Four spins coupled to one boson mode

X and Z are Pauli matrices, a string is a product of them, and a annihilates a boson. Enclose the lowest eigenvalue E₀ of
  (a) H = Z₁Z₃ − Z₂Z₄ − 3X₁ − 4X₂ − X₃ − 3X₄ + a†a + (a + a†)(2Z₁ + 2Z₂ + Z₄)
  (b) H = Z₁Z₃ − Z₂Z₄ − 3X₁ − 2X₂ − 4X₃ − 4X₄ + a†a + (a + a†)(2Z₁ + Z₂ + Z₄)
  (c) H = Z₁Z₃ + Z₂Z₄ − 2X₁ − 3X₂ − 3X₃ − 3X₄ + 4a†a + (a + a†)(2Z₁ + 2Z₂ + 2Z₄)
  (d) H = Z₁Z₃ − 2Z₂Z₄ − 4X₁ − X₂ − 3X₃ − 2X₄ + 2a†a + (a + a†)(2Z₁ + Z₂ + Z₄)

Bounds are rounded outwards (lower ones down, upper ones up). Percentages come from the rounded numbers as printed.

(a) A mode of frequency ω that couples to a spin operator Q has ωa†a + (a + a†)Q = ω(a + Q/ω)†(a + Q/ω) − Q²/ω. The first term is nonnegative, and is dropped. Here Q²/ω is
  (2Z₁ + 2Z₂ + Z₄)²/1 = 9 + 8Z₁Z₂ + 4Z₁Z₄ + 4Z₂Z₄, for a
so H ≥ −9 + K, with K = Z₁Z₃ − 5Z₂Z₄ − 3X₁ − 4X₂ − X₃ − 3X₄ − 8Z₁Z₂ − 4Z₁Z₄. On any set of mutually anticommuting strings P, Σ⟨P⟩² ≤ 1, because the operator Σ⟨P⟩P has the mean Σ⟨P⟩² and squares to that same number. These inequalities can be added with weights. The weighted sets
  4 × {X₁, Z₁Z₂}
  2 × {X₂, Z₁Z₂}
  1 × {Z₁Z₃, X₃}
  3 × {X₄, Z₁Z₄}
  3 × {Z₂Z₄, X₂}
  1 × {Z₂Z₄, X₄}
add up to ⟨Z₁Z₃⟩² + 4⟨Z₂Z₄⟩² + 4⟨X₁⟩² + 5⟨X₂⟩² + ⟨X₃⟩² + 4⟨X₄⟩² + 6⟨Z₁Z₂⟩² + 3⟨Z₁Z₄⟩² ≤ 14. By Cauchy–Schwarz, with each squared coupling divided by its coefficient in that sum,
  ⟨K⟩² ≤ 14·(1 + 25/4 + 9/4 + 16/5 + 1 + 9/4 + 64/6 + 16/3) = 4473/10,
so E₀ ≥ −30.1495.

For an upper bound, give the spins (⟨Z⟩, ⟨X⟩) = (−0.96, 0.28), (−0.96, 0.28), (0.6, 0.8), (−0.96, 0.28), so that ⟨Q⟩ is −4.8 for a. A coherent state with a = −⟨Q⟩/ω adds −⟨Q⟩²/ω, and ⟨H⟩ = (−0.96)·0.6 − (−0.96)·(−0.96) − 3·0.28 − 4·0.28 − 0.8 − 3·0.28 − 23.04 = −28.1376.

Hence −30.1495 ≤ E₀ ≤ −28.1376, a gap of 7.2% of the trial energy's depth below the mean over all spin states with no bosons (at 0). Numerically (uncertified) E₀ ≈ −28.4281, so the lower bound has 86% of the slack.

(b) Here Q²/ω is
  (2Z₁ + Z₂ + Z₄)²/1 = 6 + 4Z₁Z₂ + 4Z₁Z₄ + 2Z₂Z₄, for a
so H ≥ −6 + K, with K = Z₁Z₃ − 3Z₂Z₄ − 3X₁ − 2X₂ − 4X₃ − 4X₄ − 4Z₁Z₂ − 4Z₁Z₄. The weighted sets
  5 × {X₁, Z₁Z₂}
  4 × {Z₁Z₃, X₃}
  5 × {X₄, Z₁Z₄}
  3 × {Z₂Z₄, X₂}
  1 × {Z₂Z₄, X₄}
add up to 4⟨Z₁Z₃⟩² + 4⟨Z₂Z₄⟩² + 5⟨X₁⟩² + 3⟨X₂⟩² + 4⟨X₃⟩² + 6⟨X₄⟩² + 5⟨Z₁Z₂⟩² + 5⟨Z₁Z₄⟩² ≤ 18. By Cauchy–Schwarz,
  ⟨K⟩² ≤ 18·(1/4 + 9/4 + 9/5 + 4/3 + 16/4 + 16/6 + 16/5 + 16/5) = 1683/5,
so E₀ ≥ −24.3467.

For an upper bound, give the spins (⟨Z⟩, ⟨X⟩) = (−0.96, 0.28), (−0.96, 0.28), (0.28, 0.96), (−0.96, 0.28), so that ⟨Q⟩ is −3.84 for a. Then ⟨H⟩ = (−0.96)·0.28 − (−0.96)·(−0.96) − 3·0.28 − 2·0.28 − 4·0.96 − 4·0.28 − 14.7456 = −22.296.

Hence −24.3467 ≤ E₀ ≤ −22.296, a gap of 9.2% of the trial energy's depth below the mean over all spin states with no bosons (at 0). Numerically E₀ ≈ −22.5086, so the lower bound has 90% of the slack.

(c) Here Q²/ω is
  (2Z₁ + 2Z₂ + 2Z₄)²/4 = 3 + 2Z₁Z₂ + 2Z₁Z₄ + 2Z₂Z₄, for a
so H ≥ −3 + K, with K = Z₁Z₃ − Z₂Z₄ − 2X₁ − 3X₂ − 3X₃ − 3X₄ − 2Z₁Z₂ − 2Z₁Z₄. The weighted sets
  4 × {X₁, Z₁Z₂}
  3 × {X₂, Z₁Z₂}
  5 × {Z₁Z₃, X₃}
  6 × {X₄, Z₁Z₄}
  3 × {Z₂Z₄, X₂}
add up to 5⟨Z₁Z₃⟩² + 3⟨Z₂Z₄⟩² + 4⟨X₁⟩² + 6⟨X₂⟩² + 5⟨X₃⟩² + 6⟨X₄⟩² + 7⟨Z₁Z₂⟩² + 6⟨Z₁Z₄⟩² ≤ 21. By Cauchy–Schwarz,
  ⟨K⟩² ≤ 21·(1/5 + 1/3 + 4/4 + 9/6 + 9/5 + 9/6 + 4/7 + 4/6) = 159,
so E₀ ≥ −3 − √159 ≥ −15.6096.

For an upper bound, give the spins (⟨Z⟩, ⟨X⟩) = (0.96, 0.28), (0.8, 0.6), (−0.28, 0.96), (0.8, 0.6), so that ⟨Q⟩ is 5.12 for a. Then ⟨H⟩ = 0.96·(−0.28) + 0.8·0.8 − 2·0.28 − 3·0.6 − 3·0.96 − 3·0.6 − 0.25·26.2144 = −13.2224.

Hence −15.6096 ≤ E₀ ≤ −13.2224, a gap of 18% of the trial energy's depth below the mean over all spin states with no bosons (at 0). Numerically E₀ ≈ −13.6968, so the lower bound has 80% of the slack.

(d) Here Q²/ω is
  (2Z₁ + Z₂ + Z₄)²/2 = 3 + 2Z₁Z₂ + 2Z₁Z₄ + Z₂Z₄, for a
so H ≥ −3 + K, with K = Z₁Z₃ − 3Z₂Z₄ − 4X₁ − X₂ − 3X₃ − 2X₄ − 2Z₁Z₂ − 2Z₁Z₄. The weighted sets
  2 × {X₁, Z₁Z₂}
  2 × {Z₁Z₃, X₃}
  2 × {X₁, Z₁Z₄}
  1 × {Z₂Z₄, X₂}
  2 × {Z₂Z₄, X₄}
add up to 2⟨Z₁Z₃⟩² + 3⟨Z₂Z₄⟩² + 4⟨X₁⟩² + ⟨X₂⟩² + 2⟨X₃⟩² + 2⟨X₄⟩² + 2⟨Z₁Z₂⟩² + 2⟨Z₁Z₄⟩² ≤ 9. By Cauchy–Schwarz,
  ⟨K⟩² ≤ 9·(1/2 + 9/3 + 16/4 + 1 + 9/2 + 4/2 + 4/2 + 4/2) = 171,
so E₀ ≥ −3 − 3√19 ≥ −16.0767.

For an upper bound, give the spins (⟨Z⟩, ⟨X⟩) = (0.8, 0.6), (0.96, 0.28), (−0.28, 0.96), (0.96, 0.28), so that ⟨Q⟩ is 3.52 for a. Then ⟨H⟩ = 0.8·(−0.28) − 2·0.96·0.96 − 4·0.6 − 0.28 − 3·0.96 − 2·0.28 − 0.5·12.3904 = −14.3824.

Hence −16.0767 ≤ E₀ ≤ −14.3824, a gap of 12% of the trial energy's depth below the mean over all spin states with no bosons (at 0). Numerically E₀ ≈ −14.6031, so the lower bound has 87% of the slack.